The quadrupole moment Θ_zz of GaAl from density matrices under an energy cap

GaAl has a bond of 3.05 Å, with z pointing from Ga to Al. Ĥ is the Coulomb Hamiltonian of 6 electrons (38 more are frozen) in 8 orbitals: 10σ² 11σ² 12σ² of Hartree–Fock (RHF) in cc-pVTZ, and the 5 virtual combinations closest to the STO-3G space. Its rounded integrals define a finite-basis problem, not the continuum one. Energies are in mEh, with totals counted from E(RHF) = −2165.145 Eh. The Fock levels are 10σ −463 (69% on Ga), 11σ −363 (62% on Al), 12σ −189 (55% on Ga), 5π 121 (97% on Ga), 6π 263 (97% on Al) and 13σ 314 (58% on Al). Percentages are uncertified weights of orbitals on atoms and, below, of vectors in excitations i → a of the RHF determinant (only the largest are listed).

ψ is the lowest of 328 ¹A₁ states (in C₂v), and A is the quadrupole moment Θ_zz, ½Σq(3z² − r²) over all charges q, about the centre of nuclear charge (in ea₀²). Operators are projected on these states. Enclose ⟨A⟩ in ψ by semidefinite programs over the 352 elements of the one- and two-electron density matrices, given the electron number N, the spin S and an upper bound U on the energy. Bounds are rounded outwards. Widths are taken from the printed bounds; other table entries, intermediate steps and diagnostics use unrounded values.

The one-electron matrix of A has the rounded eigenvalues −30.7, −15.5 (×2), −10.9, −6.8, −1.5 (×2), 0.4, and the nuclei and frozen electrons add 58.2. Filling the unrounded ones from either end with 3 pairs gives A₋ = −66 ≤ A ≤ A₊ = 54. Shell by shell, RHF gives 58.241 (nuclei and frozen electrons) − 2×4.254 (10σ) − 2×15.414 (11σ) − 2×17.538 (12σ) ≈ −16.17. Every state has ⟨O†O⟩ ≥ 0 for O ~ aa (D), a†a† (Q) and a†a (G), and ⟨O†O + OO†⟩ ≥ 0 for aaa (T1) and a†aa (T2). For O ~ a†a that keep its spin and spatial symmetry, the eigenstate ψ also obeys 8 Brillouin equations ⟨[Ĥ, O]⟩ = 0 (B) and, being the lowest, stability, ⟨[O†, [Ĥ, O]]⟩ ≥ 0 (St). So ⟨A⟩ lies between the extremes of A over all density matrices that pass these tests and have ⟨Ĥ⟩ ≤ U; no gap is needed. With U = −47.07, from full CI, verified dual solutions give these intervals, whose widths are in units of 0.885, the distance from RHF's −16.172 to the uncertified true −15.287:
conditions | largest block | seconds | energy ≥ | ⟨A⟩ | width
D and occupations ≤ 2 | 16 | 0.44 | −1005 | [−46, 39] | 96
DQ | 16 | 0.53 | −534 | [−28, 24] | 59
DQG | 24 | 1.3 | −52.3 | [−17.7, −11.7] | 6.8
DQG + B | 24 | 1.2 | −52.3 | [−16.1, −12.9] | 3.6
DQG + T1 + T2 | 160 | 39 | −47.19 | [−15.70, −14.84] | 0.97
DQG + T1 + T2 + B | 160 | 35 | −47.19 | [−15.43, −15.11] | 0.36

B removes 47% of the DQG width. It cannot raise the energy bound, since the relaxed set is closed under orbital rotations. T1 and T2 take the distance from that bound to U from 5.23 to 0.12, for which a square-root law predicts a width of 6×√(0.12/5.23) ≈ 0.91; it is 0.86. Keeping occupations between 0 and 2, DQG + B gives [−16.7, −8.2] without D, [−16.3, −10.0] without Q and [−24, 16] without G.

On states of this N and S, with the squares O†O sorted by O's spin, the DQG certificates read, with rounded multipliers, A + 17.7 ⪰ 0.255(U − Ĥ) + squares, whose mean in ψ includes 33% from triplet G, 31% from singlet G and 13% from triplet D; and −11.7 − A ⪰ 0.332(U − Ĥ) + squares, whose mean in ψ includes 40% from singlet G, 23% from triplet G and 16% from singlet Q. DQG's extreme one-electron density matrices (uncertified) differ most in:
element | of A | at the minimum | in ψ | at the maximum
11σ–13σ | 7.2 | −0.072 | 0.026 | 0.113
12σ–13σ | 5.4 | −0.096 | −0.006 | 0.061
12σ | −17.5 | 1.952 | 1.971 | 1.879
5π (one orbital) | −1.8 | 0.040 | 0.036 | 0.082
The minimum has |⟨[Ĥ, O]⟩| = 99 for the rotation of 11σ into 13σ, and a violated doublet T2 condition, led by a†(10σ) a(12σ) a(11σ). The maximum has |⟨[Ĥ, O]⟩| = 87 for the rotation of 11σ into 13σ, and a violated doublet T2 condition, led by a†(11σ) a(12σ) a(12σ).

Looser caps give these intervals, beside the extremes over genuine states under the same cap:
cap U | all ¹A₁ states (uncertified) | DQG | DQG + B | DQG + B + St
none | – | [−66, 54] | [−53, 48] | [−30, 30]
0 (RHF) | [−23, −6] | [−23, −2] | [−18, −5] | [−18, −5]
−45.1 (CISD) | [−17.0, −13.5] | [−18.2, −11.1] | [−16.2, −12.4] | [−16.2, −12.4]
−47.07 (full CI) | [−15.37, −15.20] | [−17.7, −11.7] | [−16.1, −12.9] | [−16.1, −12.9]

Under the RHF cap, DQG + B gives a narrower interval than perfect knowledge of which density matrices belong to states would. With no cap, B and St leave 50% of DQG's interval, and B alone 84%. The RHF value, −16.172, is first excluded by DQG + B, and DQG + T1 + T2 + B proves that correlation in this space raises ⟨A⟩ by 0.74 to 1.07 ea₀². ⟨A⟩ is negative, as DQG is the first to prove.